Blume–Capel model on the square lattice, with J₁, J₃, h and D

The infinite square lattice consists of the integer points (x, y), with metric R² = x² + y². Each site has a spin S = 0 or ±1, and H = Σ J SᵢSⱼ + Σ D Sᵢ² − Σ h Sᵢ, counting each pair once, with couplings labelled by symmetry class.

class | R² | example | pairs per site
1 | 1 | (0,0) to (1,0) | 2
3 | 4 | (0,0) to (2,0) | 2

Bound the ground-state energy per site, E₀, for (J₁, J₃, h, D) = (3, 1, 16, 3), (12, 9, 7, −2), (3, 1, 6, 1), (−20, 13, 6, 28), (3, 3, 5, 5), (10, 4, 13, 13) and (3, 1, 2, 4).

With spatial averages M = ⟨S⟩, Q = ⟨S²⟩ and C = ⟨SᵢSⱼ⟩, the energy per site is E = 2J₁C₁ + 2J₃C₃ − hM + DQ. An inequality that holds in every state of a small cluster can be averaged over all the cluster's symmetry images. That makes it a linear constraint on these moments in any configuration, periodic or not. Below, a, b, c, … are the values on a cluster's sites, in order, and brackets give the classes of their pairs. Each step adds a constraint that the last optimum violates, and minimizes E again. The steps were picked from a wider search, with the final certificate known.

For (3, 1, 16, 3), E = −16M + 3Q + 6C₁ + 2C₃. Term by term, E ≥ −24 at the moments (M, Q, C₁, C₃) = (1, 0, −1, −1).
On the site a (0,0), the integer N = a has ⟨N⟩ = M and ⟨N²⟩ = Q, so N(N−1) ≥ 0 gives L₁ = −M + Q ≥ 0. It was −1 at the last optimum; now linear programming gives E ≥ −21 at (1, 1, −1, −1).
On (0,0), (1,0) [in class 1], (a+b−1)(a+b−2) ≥ 0 gives L₂ = 1 − 3M + Q + C₁ ≥ 0. It was −2; now E ≥ −31/3 at (1/3, 1, −1, −1).
On the sites of L₂, (a+b)(a+b−1) ≥ 0 gives L₃ = −M + Q + C₁ ≥ 0. It was −1/3; now E ≥ −10 at (1/2, 1, −1/2, −1).
On (0,0), (2,0) [in class 3], (a+b−1)(a+b−2) ≥ 0 gives L₄ = 1 − 3M + Q + C₃ ≥ 0. It was −1/2; now E ≥ −9 at (1/2, 1, −1/2, −1/2).
On the sites of L₂, −a − b + ab ≥ −1 in all 3² states, so L₅ = 1 − 2M + C₁ ≥ 0. It was −1/2; now E ≥ −27/4 at (1/4, 3/4, −1/2, −1).
On the sites of L₄, −a − b + ab ≥ −1 in all 3² states, so L₆ = 1 − 2M + C₃ ≥ 0. It was −1/2; now E ≥ −13/2 at (1/2, 1/2, 0, 0).
On the straight row a (0,0), b (1,0), c (2,0) [ab, bc in class 1; ac in 3], (a+b+c−1)(a+b+c−2) ≥ 0 gives L₇ = 2 − 9M + 3Q + 4C₁ + 2C₃ ≥ 0. It was −1; now E ≥ −6 at (2/3, 2/3, 1/3, 1/3).
The certificate is E + 6 = (3/2)L₁ + 4L₅ + L₆ + (1/2)L₇, in which no term is negative. From above, a search of periodic cells suggests S = 0 where x − y ≡ 0 mod 3; otherwise S = +1 (3-site cell). Per cell SᵢSⱼ sums to 2 over 6 and 2 over 6 pairs, which matches the optimum, so E₀ = −6.
Relative to the ordering energy (a uniformly random configuration’s energy minus this one’s), 2 + 6 = 8, the gap went 225%, 188%, 54%, 50%, 38%, 9.4%, 6.3%, 0, and dropping one constraint reopens it to 8.9% (L₅) or 6.3% (L₇). Dropping just L₁ or L₆ costs nothing. For general couplings the multipliers are (h + D − 4J₁ − 4J₃)/2 on L₁, (2h − 2J₁ − 8J₃ − 2D)/3 on L₅, (2J₃ + h − 4J₁ − D)/3 on L₆ and (4J₁ + 4J₃ − h + D)/6 on L₇. Varying h alone, the proof holds for 13 ≤ h ≤ 19. Below 13 the structure is beaten by S = −1 where x − y ≡ 0 mod 3; otherwise S = +1 (3-site cell), with moments (1/3, 1, −1/3, −1/3). Above 19 it is beaten by S = +1 everywhere, with moments (1, 1, 1, 1).

For (12, 9, 7, −2), E = −7M − 2Q + 24C₁ + 18C₃. With L₁ to L₇, E ≥ −389/9 at (−1/9, 1, −1, −1).
On the sites of L₇, (2a+b+2c)(2a+b+2c−1) ≥ 0 gives L₈ = −5M + 9Q + 8C₁ + 8C₃ ≥ 0. It was −58/9; now E ≥ −65/2 at (−1, 1, −1, −3/4).
On the sites of L₇, (a+b+c)(a+b+c+1) ≥ 0 gives L₉ = 3M + 3Q + 4C₁ + 2C₃ ≥ 0. It was −11/2; now E ≥ −851/33 at (5/33, 1, −23/33, −1/3).
On the sites of L₇, (a+b+c)(a+b+c−1) ≥ 0 gives L₁₀ = −3M + 3Q + 4C₁ + 2C₃ ≥ 0. It was −10/11; now E ≥ −49/2 at (0, 1, −3/8, −3/4).
On the sites of L₇, ab + ac + bc ≥ −1 in all 3³ states, so L₁₁ = 1 + 2C₁ + C₃ ≥ 0. It was −1/2; now E ≥ −20 at (0, 1, 0, −1).
The certificate is E + 20 = (7/2)L₆ + 12L₁₁ + 2(1 − Q) + (5/2)(1 + C₃). Take S = −1 where x − y ≡ 0, 1 mod 4; otherwise S = +1 (4-site cell). Per cell SᵢSⱼ sums to 0 over 8 and −8 over 8 pairs, which matches the optimum, so E₀ = −20.
Relative to the ordering energy, −4/3 + 20 = 56/3, the gap went 124%, 67%, 31%, 24%, 0, and dropping one constraint reopens it to 7.5% (L₆) or 24% (L₁₁). The simpler choice of S = −1 where x − y ≡ 0 mod 3; otherwise S = +1 (3-site cell) has moments (1/3, 1, −1/3, −1/3), so the certificate's nonzero term is 1 + C₃ = 2/3, and it lies (5/2)·(2/3) = 5/3 above the lower bound.

For (3, 1, 6, 1), E = −6M + Q + 6C₁ + 2C₃. With L₁ to L₁₁, E ≥ −11/3 at (1/3, 1, −1/3, −1/3).
The certificate is E + 11/3 = 2L₅ + (2/3)L₁₀ + (2/3)L₁₁ + (1 − Q). Take S = −1 where x − y ≡ 0 mod 3; otherwise S = +1 (3-site cell). Per cell SᵢSⱼ sums to −2 over 6 and −2 over 6 pairs, which matches the optimum, so E₀ = −11/3.
Relative to the ordering energy, 2/3 + 11/3 = 13/3, dropping one constraint reopens the gap to 15% (L₅), 1.9% (L₁₀) or 7.7% (L₁₁). As C₃ = −1/3 − 2L₅ + (4/3)L₁₀ − (5/3)L₁₁ + 4(1 − Q), any configuration within ε of E₀ has −1/3 − (5/2)ε ≤ C₃ ≤ −1/3 + 4ε.

For (−20, 13, 6, 28), E = −6M + 28Q − 40C₁ + 26C₃. With L₁ to L₁₁, E ≥ −66 at (0, 0, 1, −1).
On the sites of L₇, (a−b+c)(a−b+c−1) ≥ 0 gives L₁₂ = −M + 3Q − 4C₁ + 2C₃ ≥ 0. It was −6; now E ≥ −12 at (−1, 1, 1/2, −1).
On the sites of L₇, (a−b+c)(a−b+c+1) ≥ 0 gives L₁₃ = M + 3Q − 4C₁ + 2C₃ ≥ 0. It was −2; now E ≥ −8 at (0, 1, 1/4, −1).
On the sites of L₇, a² + c² − ab + 2ac − bc ≥ 0 in all 3³ states, so L₁₄ = Q − C₁ + C₃ ≥ 0. It was −1/4; now E ≥ −5 at (0, 1, 1/2, −1/2).
On the straight row a (−1,0), b (0,0), c (1,0), d (2,0), add these lines, whose means follow the arrows:
  −(a + d) → −2M
  a² + b² + c² + d² → 4Q
  −2(ab + cd) − 3bc → −7C₁
  2(ac + bd) → 4C₃
Over 3⁴ states the least sum is −1, so L₁₅ = 1 − 2M + 4Q − 7C₁ + 4C₃ ≥ 0. It was −1/2; now E ≥ −10/3 at (0, 2/3, 1/3, −1/3).
The certificate is E + 10/3 = (2/3)L₁₂ + (4/3)L₁₃ + (26/3)L₁₄ + (10/3)L₁₅. Take S = −1 where x − y ≡ 0, 1 mod 6; S = +1 for 3, 4; otherwise S = 0 (6-site cell). Per cell SᵢSⱼ sums to 4 over 12 and −4 over 12 pairs, which matches the optimum, so E₀ = −10/3.
Relative to the ordering energy, 56/3 + 10/3 = 22, the gap went 285%, 39%, 21%, 7.6%, 0, and dropping one constraint reopens it to 1.2% (L₁₂), 12% (L₁₃), 10% (L₁₄) or 7.6% (L₁₅). For general couplings the multipliers are (4J₁ − 10J₃ + 3h + 7D)/6 on L₁₂, (−4J₁ − 2J₃ − 3h − D)/6 on L₁₃, (8J₁ + 10J₃ + 2D)/3 on L₁₄ and (2J₃ − 2J₁ − 2D)/3 on L₁₅. Varying h alone, the proof holds for 14/3 ≤ h ≤ 26/3.

For (3, 3, 5, 5), E = −5M + 5Q + 6C₁ + 6C₃. With L₁ to L₁₅, E ≥ −5/3 at (1/6, 5/6, −1/6, −2/3).
On the straight row a (−1,0), b (0,0), c (1,0), d (2,0), e (3,0), add:
  −(b + d) − 2(a + e) − 4c → −10M
  4c² + b² + d² → 6Q
  2(ab + bc + cd + de) → 8C₁
  4(ac + ce) + 2bd → 10C₃
Over 3⁵ states the least sum is −4, so L₁₆ = 2 − 5M + 3Q + 4C₁ + 5C₃ ≥ 0. It was −1/3; now E ≥ −22/15 at (1/10, 23/30, −1/5, −3/5).
On the sites of L₇, a² + c² + ab + 2ac + bc ≥ 0 in all 3³ states, so L₁₇ = Q + C₁ + C₃ ≥ 0. It was −1/30; now E ≥ −10/7 at (1/7, 5/7, −1/7, −4/7).
The certificate is E + 10/7 = (1/14)L₈ + (5/14)L₁₀ + (5/7)L₁₆ + (8/7)L₁₇. Take S = −1 where x − y ≡ 0, 3 mod 7; S = 0 for 4, 6; otherwise S = +1 (7-site cell). Per cell SᵢSⱼ sums to −2 over 14 and −8 over 14 pairs, which matches the optimum, so E₀ = −10/7.
Relative to the ordering energy, 10/3 + 10/7 = 100/21, the gap went 5.0%, 0.80%, 0, and dropping one constraint reopens it to 0.55% (L₈), 2.8% (L₁₀), 5.0% (L₁₆) or 0.80% (L₁₇). As C₃ = −4/7 − (1/14)L₈ − (5/14)L₁₀ + (2/7)L₁₆ + (6/7)L₁₇, any configuration within ε of E₀ has −4/7 − ε ≤ C₃ ≤ −4/7 + (3/4)ε.

For (10, 4, 13, 13), E = −13M + 13Q + 20C₁ + 8C₃. With L₁ to L₁₇, E ≥ −2 at (1/6, 5/6, −2/3, 1/3).
On the sites of L₇, (a+2b+c)(a+2b+c−1) ≥ 0 gives L₁₈ = −2M + 3Q + 4C₁ + C₃ ≥ 0. It was −1/6; now E ≥ −26/15 at (1/5, 13/15, −3/5, 1/5).
On the sites of L₁₆, add:
  −(a + e) − 2(b + c + d) → −8M
  2(b² + c² + d²) → 6Q
  4(bc + cd) + 2(ab + de) → 12C₁
  2bd + ac + ce → 4C₃
Over 3⁵ states the least sum is −2, so L₁₉ = 1 − 4M + 3Q + 6C₁ + 2C₃ ≥ 0. It was −2/5; now E ≥ −4/3 at (0, 2/3, −1/2, 0).
On the sites of L₁₆, add:
  −(a + e) − 2(b + c + d) → −8M
  4(b² + c² + d²) + a² + e² → 14Q
  6(bc + cd) + 4(ab + de) → 20C₁
  2(ac + bd + ce) → 6C₃
Over 3⁵ states the least sum is 0, so L₂₀ = −4M + 7Q + 10C₁ + 3C₃ ≥ 0. It was −1/3; now E ≥ −6/5 at (1/5, 3/5, −2/5, 1/5).
The certificate is E + 6/5 = (11/5)L₁₀ + (6/5)L₁₉ + (2/5)L₂₀. Take S = −1 where x − y ≡ 0 mod 5; S = +1 for 1, 4; otherwise S = 0 (5-site cell). Per cell SᵢSⱼ sums to −4 over 10 and 2 over 10 pairs, which matches the optimum, so E₀ = −6/5.
Relative to the ordering energy, 26/3 + 6/5 = 148/15, the gap went 8.1%, 5.4%, 1.4%, 0, and dropping one constraint reopens it to 9.6% (L₁₀), 4.4% (L₁₉) or 1.4% (L₂₀). The simpler choice of S = −1 where x − y ≡ 0 mod 3; otherwise S = +1 (3-site cell) has moments (1/3, 1, −1/3, −1/3), so the certificate's nonzero term is L₂₀ = 4/3, and it lies (2/5)·(4/3) = 8/15 above the lower bound.

For (3, 1, 2, 4), E = −2M + 4Q + 6C₁ + 2C₃. With L₁ to L₂₀, E ≥ −1/6 at (0, 2/3, −5/12, −1/6).
On the sites of L₇, a² + 2b² + c² + 3ab + 2ac + 3bc ≥ 0 in all 3³ states, so L₂₁ = 2Q + 3C₁ + C₃ ≥ 0. It was −1/12; now E ≥ −2/15 at (1/15, 11/15, −7/15, −1/15).
On the straight row a (−3,0), b (−2,0), c (−1,0), d (0,0), e (1,0), f (2,0), g (3,0), k (4,0), l (5,0), add:
  −(a + l) − 2(b + c + d + e + f + g + k) → −16M
  4(b² + c² + d² + e² + f² + g² + k²) + a² + l² → 30Q
  6(bc + cd + de + ef + fg + gk) + 4(ab + kl) → 44C₁
  2(ac + bd + ce + df + eg + fk + gl) → 14C₃
Over 3⁹ states the least sum is 0, so L₂₂ = −8M + 15Q + 22C₁ + 7C₃ ≥ 0. It was −4/15; now E ≥ −2/27 at (1/27, 19/27, −11/27, −5/27).
The certificate is E + 2/27 = (2/27)L₁₀ + (2/27)L₁₁ + (2/9)L₂₁ + (2/9)L₂₂. Take S = 0 everywhere. Per cell SᵢSⱼ sums to 0 over 2 and 0 over 2 pairs, and the moments are (0, 0, 0, 0), so −2/27 ≤ E₀ ≤ 0. The gap, (2/27)·1 = 2/27, comes from L₁₁ = 1. The search did not close it.
Relative to the ordering energy, 8/3, the gap went 6.3%, 5.0%, 2.8%, and dropping one constraint widens it to 3.1% (L₁₀), 3.3% (L₁₁), 3.1% (L₂₁) or 5.0% (L₂₂).

The searches whose results were kept took 1 s.